Bounds on ground-state correlations in the Hubbard model on the square lattice at n = 1

Spin-½ electrons move on an infinite two-dimensional lattice. The bond vectors, in the lattice basis, are (1,0), (0,1). Each site has four bonds.

  H = −Σ_bonds t T_ij + Σ_sites (U/2) q_i²,

with T_ij = Σ_σ (c†_iσ c_jσ + h.c.) and q_i = n_i − 1. Here t = 1 and U = 6. There is n = 1 electron per site, and e is the ground-state energy per site. What can be proved about ⟨q(00)²⟩ and ⟨S(00)·S(01)⟩, with S_i the spin at i, and about other local means, in any ground state averaged over the translations and point symmetries of H? Sites are named by position, so 10 is the site at (1,0).

Bounds and proved ranges are rounded outwards (lower ends down, upper ends up). Percentages and ratios come from the printed numbers.

Averaging also over spin rotations and the particle–hole symmetry changes none of the means bounded here. The state's expectation values (moments) have the given density, and obey four more kinds of constraint. Minimizing and maximizing a mean over all symmetric moments that do so is a semidefinite program, whose dual certifies the range.

Positivity: ⟨O†O⟩ ≥ 0 for every O on one bond, and for all linear combinations of the following. Operators are taken from windows: those of radius 0 to 3, counted in bonds, around the site 00 hold 1, 5, 13 and 25 sites. The largest supplies c_i; b_i. That of radius 2 supplies S_i; {n_i, n_i²}; c_i c_i; c†_i c_j; c_i c_j; q_i c_j; S_i c_j; c†_i c_j c_j; S_i S_j; S_i b_j. Here a pair i, j is a bond; b_iσ = (2n_i,−σ − 1)c_iσ. Adjoints and all spin components are included. Positivity is also imposed for all O on the sites 00 01 10 11. These involve 598 moments and give e ≥ −0.753.

Energy: a ground state lies below every trial state. Uncorrelated sites, filled at random so as to minimize just the on-site terms, have energy 0. A Hartree–Fock state in a doubled cell (local spins up to 0.41, hardly any net spin) gives e ≤ −0.592. Separate strips holding 7/8 of the bonds, in matrix-product states of bond dimension 120, give e ≤ −0.582. So the moments' energy is held below −0.592.

Stationarity: ⟨[H, O]⟩ = 0 for every number-conserving O. A search among O of low degree gave three independent equations with no new moments, raising the bound to −0.748. An example follows. We write P_ij = c†_i↑ c†_i↓ c_j↓ c_j↑ + h.c., X_ij = Σ_σ (c†_iσ c_jσ + h.c.)(n_i,−σ − ½), Y_ij = Σ_σ (c†_iσ c_jσ + h.c.)(n_i,−σ − n_j,−σ)², S_ij = ½ c†_i σ c_j + h.c. (σ being the Pauli matrices) and R_kij = c†_k↑ c†_k↓ (c_i↓ c_j↑ + c_j↓ c_i↑) + h.c.
O = Σ_σ (n_i,−σ − ½) c†_iσ c_jσ − h.c., with i = 20, j = 10, gives after merging equivalent terms
  −1 + 2⟨q(10)²⟩ − ⟨q(10) q(20)⟩ + 4⟨S(10)·S(20)⟩ + 2⟨P(10,20)⟩ + 3⟨Y(10,20)⟩ + 2⟨X(10,21)⟩ + ⟨X(00,20)⟩ − ⟨q(20) T(10,21)⟩ + 4⟨S(20)·S(10,21)⟩ + 2⟨R(20,10,21)⟩ − 0.5⟨q(20) T(10,30)⟩ + 2⟨S(20)·S(10,30)⟩ + ⟨R(20,10,30)⟩ = 0.
Without stationarity, the moments found at the lowest and highest ⟨q(00)²⟩ make it −1.14 and 0.95.

Stability: the state is a ground state of H − μN for some chemical potential μ, so ⟨O†[H − μN, O]⟩ ≥ 0. This is imposed for linear combinations of one-site operators from the window of radius 2. Particle–hole symmetry allows μ = 0, so they may add or remove particles. For Hermitian O it is the sum rule ⟨[O, [H, O]]⟩ ≥ 0:
  O = q(00) gives 4⟨T(00,01)⟩ ≥ 0.

The table has the proved ranges as constraints are added, and then as some are weakened again.
constraints | ⟨q(00)²⟩ | ⟨S(00)·S(01)⟩ | seconds
single bonds and energy | 0.005 to 0.823 | −0.746 to 0.103 | <0.1
positivity and energy | 0.061 to 0.347 | −0.334 to −0.001 | 9
+ stationarity | 0.107 to 0.311 | −0.315 to −0.004 | 9
+ stability | 0.107 to 0.311 | −0.315 to −0.004 | 9
no energy ceiling | 0.000 to 0.366 | −0.319 to 0.250 | 8
no energy ceiling and no stability | 0.000 to 1.000 | −0.320 to 0.250 | 6
For ⟨q(00)²⟩, stationarity narrows the range by 29%. With no ceiling it is 1.8 times as wide, and there stability cuts 63% of the range. For ⟨S(00)·S(01)⟩, stationarity narrows the range by 6.6%. With no ceiling it is 1.8 times as wide.

With all constraints, the proved ranges are these, beside uncertified values.
mean | bonds apart | proved range | best trial state
⟨q(00)²⟩ | 0 | 0.107 to 0.311 | 0.158
⟨T(00,01)⟩ | 1 | 0.457 to 0.763 | 0.533
⟨S(00)·S(01)⟩ | 1 | −0.315 to −0.004 | −0.198
⟨S(00)·S(20)⟩ | 2 | −0.471 to 0.250 | 0.171
⟨S(00)·S(11)⟩ | 2 | −0.352 to 0.211 | 0.172
⟨q(00) q(01)⟩ | 1 | −0.105 to 0.024 | −0.035
⟨q(00) q(20)⟩ | 2 | −0.117 to 0.120 | −0.0003
⟨q(00) q(11)⟩ | 2 | −0.101 to 0.096 | −0.002
⟨P(00,01)⟩ | 1 | −0.011 to 0.083 | 0.035

The sign of the spin correlation is antiferromagnetic for ⟨S(00)·S(01)⟩, and left open for ⟨S(00)·S(20)⟩ and ⟨S(00)·S(11)⟩. The energy itself is known to 26% of the 0.592 gained over the uncorrelated sites: −0.748 ≤ e ≤ −0.592.